Anticommutation bounds for the Kitaev model on a triangular trapezohedron

With Pauli matrices X, Y, Z on 8 sites, H is the sum of
−XᵢXⱼ on i–j = 1–2, 3–4, 5–7, 6–8
−3YᵢYⱼ on i–j = 1–7, 2–3, 4–8, 5–6
−ZᵢZⱼ on i–j = 1–6, 2–8, 3–7, 4–5
Bound its lowest eigenvalue E₀.

Bounds are rounded outwards (lower ones down, upper ones up). Percentages come from the printed bounds.

The 12 terms alone give E₀ ≥ −8×1 − 4×3 = −20. If strings P anticommute in pairs, (Σ cP)² = Σ c². Split H into such groups, and add up their minima:
  −X₁X₂ − 3Y₁Y₇ − Z₁Z₆ ≥ −√11
  −X₃X₄ − 3Y₂Y₃ − Z₃Z₇ ≥ −√11
  −X₅X₇ − 3Y₅Y₆ − Z₄Z₅ ≥ −√11
  −X₆X₈ − 3Y₄Y₈ − Z₂Z₈ ≥ −√11
So E₀ ≥ −4×√11 ≥ −13.26650.

From above, take a stabilizer state with Y₁Y₇ = Y₂Y₃ = Y₄Y₈ = Y₅Y₆ = +1. The other 8 terms average 0, as each anticommutes with one of these (X₁X₂ with Y₁Y₇, X₃X₄ with Y₂Y₃, X₅X₇ with Y₁Y₇, X₆X₈ with Y₄Y₈, Z₁Z₆ with Y₁Y₇, Z₂Z₈ with Y₂Y₃, Z₃Z₇ with Y₁Y₇, Z₄Z₅ with Y₄Y₈). So E₀ ≤ −4×3 = −12.

Diagonalization certifies −13.26650 ≤ E₀ ≤ −13.26649. Relative to that upper bound, the groups are <0.001% off and the stabilizer state 9.5%. A moment bound minimizes ⟨H⟩ requiring only ⟨O†O⟩ ≥ 0, for O in the span of 1 and:
  the 24 single Paulis (3 moments after symmetry): no gain over −20
  the 12 terms, knowing only which anticommute (Lovász): E₀ ≥ −13.26650, <0.001% off
  the terms, with their true products (13 moments): E₀ ≥ −13.26650, <0.001% off
  + all strings on a site or bond (30 moments): E₀ ≥ −13.26650, <0.001% off
  + products of touching terms (49 moments): E₀ ≥ −13.26650, <0.001% off
  + products of any two terms (90 moments, 0.1 s): E₀ ≥ −13.26650, <0.001% off

Uncertified means of each type of term:
term | Lovász | last relaxation | a ground state
XX | 0.302 | 0.302 | 0.302
YY | 0.905 | 0.905 | 0.905
ZZ | 0.302 | 0.302 | 0.302